Free energy of the spin-½ Heisenberg antiferromagnet on the stacked honeycomb lattice at T = 6

The infinite stacked honeycomb lattice has sites A and B in each cell (x,y,z). The bonds are A–A(0,0,1), A–B, A–B(−1,0,0), A–B(0,−1,0), B–B(0,0,1) and their translates, where a bare letter means cell 0. Each site has Pauli matrices σ = (X, Y, Z), and H is the sum of σᵢ·σⱼ over bonds. Bound f = −T ln tr e^(−H/T) per site.

Bounds are rounded outwards (lower ones down, upper ones up). Gaps and their scale Δ come from the printed numbers, and Δ is rounded up.

Cover the lattice with copies of a tile of N sites. The product of their Gibbs states gives Nf ≤ −T ln tr e^(−H_tile/T) + ⟨cut bonds⟩ (Gibbs–Bogoliubov). For a lower bound, put bonds related by H's symmetries in one class, and divide each coupling in the tile by the share of its class that the tiles keep. H is then the mean of that tiling's symmetric images, and as f is concave in H, Nf is at least the scaled tile's free energy.

The tile 1 = A, 2 = B has these levels.
total spin 0: −3
total spin 1: 1
The trace is e^(1/2) + 3e^(−1/6) ≈ 4.18817, and the cut bonds average zero, so f ≤ −4.2967. It lacks a class of bond, and so gives no lower bound.

The tile 1 = A(0,0,−1), 2 = B(0,0,−1), 3 = A, 4 = B, repeated by (1,0,0), (0,1,0) and (0,0,2), has these levels.
total spin 0: −8, 0
total spin 1: −4, 0 (×2)
total spin 2: 4
The trace is e^(4/3) + 3e^(2/3) + 7 + 5e^(−2/3) ≈ 19.204, so f ≤ −4.4326. Scaling 1–2, 3–4 by 3 and 1–3, 2–4 by 2 makes the trace e^(3.43050) + 3e^(5/3) + 3e^(1/3) + e^(−0.097) + 3e^(−1/3) + 5e^(−5/3) ≈ 54.964, so f ≥ −6.0101.

The tile 1 = A(0,0,−1), 2 = B(0,0,−1), 3 = A, 4 = B, 5 = A(0,0,1), 6 = B(0,0,1), repeated by (1,0,0), (0,1,0) and (0,0,3), has these levels.
total spin 0: the characteristic polynomial has the factor E³ + 15E² + 27E − 51, and the levels are −12.518, −5, −3.611, −1, 1.128
total spin 1: the characteristic polynomial has the factor E⁴ + 10E³ − 8E² − 138E + 7, and the levels are −9.241, −2 − √17, −5, −4.296, −3, 0.051, 1, −2 + √17, 3.486
total spin 2: −3, 1 (×2), 3, 5
total spin 3: 7
With them unrounded, the trace is e^(2.09) + 3e^(1.54) + 3e^(1.02) + 4e^(5/6) + 3e^(0.72) + … ≈ 87.89, so f ≤ −4.4760. Scaling 1–2, 3–4, 5–6 by 3 and 1–3, 2–4, 3–5, 4–6 by 3/2 makes the trace e^(4.95) + 3e^(3.36) + 3e^(2.64) + 3e^(1.99) + 5e^(3/2) + … ≈ 355.26, so f ≥ −5.8729.

These are the bounds from the most compact tiles found, with times that leave out that search.
N | bonds kept | f ≥ | f ≤ | time
2 | 1 of 5 | – | −4.2967 | <0.01 s
4 | 4 of 10 | −6.0101 | −4.4326 | 0.01 s
6 | 7 of 15 | −5.8729 | −4.4760 | 0.02 s
8 | 10 of 20 | −5.5272 | −4.4978 | 0.04 s
10 | 13 of 25 | −5.4825 | −4.5103 | 0.2 s
12 | 18 of 30 | −5.3233 | −4.5631 | 3 s

Now order the sites by z, then y, then x, then letter. Give each a shield, a few earlier sites, and let h be its bonds to earlier sites. By strong subadditivity, f is at least the mean over sites of ⟨h⟩ − T[S(site and shield) − S(shield)]. Each term alone is at least −T ln λmax(R), where R is e^(−h/T) traced over the site.
A has the earlier neighbours B(−1,0,0), B(0,−1,0), A(0,0,−1), and R has eigenvalues 2.094 (×4), 2.484 (×4). Its shield then grows by B(0,0,−1), B(1,−1,0), A(0,1,−1).
B has the earlier neighbours A, B(0,0,−1), and R has eigenvalues 2.000, 2.254 (×3). Its shield then grows by B(1,−1,0), A(0,1,−1), A(1,0,−1), B(0,1,−1).
So −3 ln(2.484 × 2.254) gives f ≥ −5.17. The Markov entropy decomposition instead minimizes that mean over density matrices that agree wherever their images under H's symmetries overlap, with shields grown to k sites. Its gap to the best tiling's f ≤ −4.5631 is given relative to Δ = 0.697, the most that the best lower bound lets f lie below −T ln 2.
k | unknown averages | f ≥ | gap/Δ | time
2 | 7 | −5.1613 | 86% | 0.2 s
3 | 13 | −5.0504 | 70% | 0.2 s
4 | 36 | −4.8988 | 48% | 0.6 s
5 | 164 | −4.8751 | 45% | 4 s
6 | 648 | −4.8557 | 42% | 19 s

These are some uncertified averages in the density matrices that attain those bounds, with a dash where none of them holds the sites.
average | k = 2 | k = 3 | k = 6
⟨XX⟩ on A, A(0,0,1) | −0.266 | −0.257 | −0.197
⟨XX⟩ on A, B | −0.268 | −0.237 | −0.195
⟨ZZ⟩ on B(−1,0,0), B(0,−1,0) | 0.333 | 0.135 | 0.051
⟨ZZ⟩ on B(−1,0,0), A(0,0,−1) | 0.333 | 0.284 | 0.067
⟨ZZ⟩ on A, B(1,−1,0) | – | −0.373 | −0.041
⟨ZZ⟩ on B(0,0,−1), B(1,−1,0) | – | −0.331 | −0.052

With translations as the only lattice symmetry, k = 5 gives −4.8841. For comparison, the high-temperature series −T ln 2 − (15/4)T⁻¹ − (5/2)T⁻² + (49/8)T⁻³ is no bound. It is set beside the bounds on f here.
T | k = 5 ≥ | tiles ≤ | series
24 | −16.797 | −16.731 | −16.796
12 | −8.651 | −8.514 | −8.644
6 | −4.876 | −4.563 | −4.825
3 | −3.631 | −2.884 | −3.380
3/2 | −3.614 | −2.412 | −2.836